Effective mass along ∇x from the ground state's density, in a hexagonal lattice with plane group p3

In the infinite continuum, H = −∇² + (∇²√ρ)/√ρ has ground state √ρ, where

ρ = 1 − 0.2 C₁ + 0.3 C₂
C₁ = sin(2x − y) − sin(x − 2y) − sin(x + y)
C₂ = sin 2x − sin 2y − sin(2x − 2y)

The coordinates are the phases of the reciprocal basis vectors, in which ∇² = ∂x² + ∂x∂y + ∂y². For small k along ∇x the lowest band is φ|k|². Bound φ = m/m*, which is also a mean-field condensate's superfluid fraction at this density.

Bounds and percentage ranges are rounded outwards (lower limits down, upper ones up). Percentages come from the printed numbers.

For periodic u, the state √ρ exp(iκ(x + u)) has energy κ²J, where J = ⟨ρ|∇(x + u)|²⟩ is a mean over the cell. The best u is exact to order κ², so φ = min J. Subdividing the cell proves 0.07 ≤ ρ ≤ 1.93, so φ ≥ 0.07. By Cauchy–Schwarz, any conserved current also gives a lower bound. A uniform one gives φ ≥ 1/⟨1/ρ⟩ ≥ 0.69. At fixed x, ρ averages to 1 + 0.3 sin 2x, so the best u(x) gives the harmonic mean of that, φ ≤ 0.96.

Any u has a residual r = ∇·ρ∇(x + u), and correcting it would lower J by exactly ⟨r (−∇·ρ∇)⁻¹ r⟩. Replacing ρ there by its extremes puts the minimum between J − R/0.07 and J − R/1.93, where R = ⟨r (−∇²)⁻¹ r⟩. These 33 waves are needed, with −∇²f = tf:

wave | t | mean square
f₁ = cos(2x − y) | 3 | 1/2
f₂ = cos(x + y) | 3 | 1/2
f₃ = cos 2x | 4 | 1/2
f₄ = cos(2x − 2y) | 4 | 1/2
f₅ = cos 2y | 4 | 1/2
f₆ = sin x | 1 | 1/2
f₇ = sin(x − y) | 1 | 1/2
f₈ = sin y | 1 | 1/2
f₉ = sin(2x − y) | 3 | 1/2
f₁₀ = sin(x + y) | 3 | 1/2
f₁₁ = sin(x − 2y) | 3 | 1/2
f₁₂ = sin 2x | 4 | 1/2
f₁₃ = sin(2x − 2y) | 4 | 1/2
f₁₄ = sin 2y | 4 | 1/2
f₁₅ = sin(3x − y) | 7 | 1/2
f₁₆ = sin(3x − 2y) | 7 | 1/2
f₁₇ = sin(2x + y) | 7 | 1/2
f₁₈ = sin(2x − 3y) | 7 | 1/2
f₁₉ = sin(x + 2y) | 7 | 1/2
f₂₀ = sin(x − 3y) | 7 | 1/2
f₂₁ = sin 3x | 9 | 1/2
f₂₂ = sin(3x − 3y) | 9 | 1/2
f₂₃ = sin 3y | 9 | 1/2
f₂₄ = sin(4x − 2y) | 12 | 1/2
f₂₅ = sin(2x + 2y) | 12 | 1/2
f₂₆ = sin(2x − 4y) | 12 | 1/2
f₂₇ = sin(4x − y) | 13 | 1/2
f₂₈ = sin(4x − 3y) | 13 | 1/2
f₂₉ = sin(3x + y) | 13 | 1/2
f₃₀ = sin(3x − 4y) | 13 | 1/2
f₃₁ = sin(x + 3y) | 13 | 1/2
f₃₂ = sin 4x | 16 | 1/2
f₃₃ = sin(4x − 4y) | 16 | 1/2

∇x·∇C₁ = 1.5 f₁ − 1.5 f₂ and ∇x·∇C₂ = 2 f₃ − f₄ − f₅. So u = 0 has r = −0.3 f₁ + 0.3 f₂ + 0.6 f₃ − 0.3 f₄ − 0.3 f₅ and R = 0.3²×(1/2)/3 + 0.3²×(1/2)/3 + 0.6²×(1/2)/4 + 0.3²×(1/2)/4 + 0.3²×(1/2)/4 ≈ 0.09750, giving −0.40 ≤ φ ≤ 0.95, which gains nothing from below. Next vary u in f₁, f₂, f₃ and f₄.

−∇·(C₁∇f₁) = (3/4) f₁₀ + (3/4) f₁₁ − (9/4) f₂₁ − (9/4) f₂₂ + 3 f₂₄
−∇·(C₂∇f₁) = −(3/2) f₁₇ + (3/2) f₁₈ + 3 f₂₇ − 3 f₂₈
−∇·(C₁∇f₂) = −(3/4) f₉ + (3/4) f₁₁ + (9/4) f₂₁ + (9/4) f₂₃ − 3 f₂₅
−∇·(C₂∇f₂) = −(3/2) f₁₅ − (3/2) f₂₀ + 3 f₂₉ − 3 f₃₁
−∇·(C₁∇f₃) = (1/2) f₇ − (1/2) f₈ − 2 f₁₆ + 2 f₁₉ + (7/2) f₂₇ − (7/2) f₂₉
−∇·(C₂∇f₃) = f₁₃ + f₁₄ − 3 f₂₄ − 3 f₂₅ + 4 f₃₂
−∇·(C₁∇f₄) = (1/2) f₆ + (1/2) f₈ − 2 f₁₅ + 2 f₂₀ + (7/2) f₂₈ − (7/2) f₃₀
−∇·(C₂∇f₄) = −f₁₂ + f₁₄ + 3 f₂₄ + 3 f₂₆ − 4 f₃₃

With coefficients c₁, c₂, c₃ and c₄, J = 1 + 0.3 c₁ − 0.3 c₂ − 0.6 c₃ + 0.3 c₄ + 1.5 c₁² + 1.5 c₂² + 2 c₃² + 2 c₄². Near its minimum, u = −0.1 f₁ + 0.1 f₂ + 0.15 f₃ − 0.07 f₄ has J ≈ 0.914 and
r = −0.02 f₄ − 0.3 f₅ − 0.007 f₆ + 0.015 f₇ − 0.022 f₈ − 0.015 f₉ − 0.015 f₁₀ − 0.021 f₁₂ − 0.045 f₁₃ − 0.024 f₁₄ + 0.073 f₁₅ − 0.06 f₁₆ − 0.045 f₁₇ + 0.045 f₁₈ + 0.06 f₁₉ + 0.017 f₂₀ + 0.09 f₂₁ + 0.045 f₂₂ + 0.045 f₂₃ + 0.138 f₂₄ + 0.075 f₂₅ + 0.063 f₂₆ + 0.195 f₂₇ − 0.139 f₂₈ − 0.195 f₂₉ + 0.049 f₃₀ + 0.09 f₃₁ − 0.18 f₃₂ − 0.084 f₃₃.
Then R ≈ 0.0205 (its largest parts being 55% from f₅, 7.1% from f₂₇ and 7.1% from f₂₉), so 0.62 ≤ φ ≤ 0.91. The best u has the symmetry of ∇x·∇ρ, and all such waves up to a cutoff give:

symmetrized waves in u | J ≤ | φ ≥ | φ ≤ | width/(1 − φ) | time
18 with t ≤ 4 | 0.91 | 0.75 | 0.90 | 132% | 1 ms
42 with t ≤ 12 | 0.898 | 0.794 | 0.894 | 88% | 1 ms
96 with t ≤ 27 | 0.888 | 0.874 | 0.888 | 12% | 2 ms
222 with t ≤ 61 | 0.8863 | 0.8845 | 0.8863 | 1.6% | 5 ms
378 with t ≤ 103 | 0.88608 | 0.88572 | 0.88607 | 0.31% | 9 ms

So 1.12857 ≤ m*/m ≤ 1.12903. The table's percentages take 1 − φ as 0.11393. Second order in ρ − 1 gives 1 − 0.09750, which is provably too high, by 14% to 15% of 1 − φ.

Changing the modulation gives:

ρ | second order | certified φ
1 − 0.1 C₁ + 0.15 C₂ | 0.976 | [0.974, 0.975]
1 + 0.3 C₂ | 0.933 | [0.925, 0.926]
1 − 0.2 C₁ | 0.970 | [0.968, 0.969]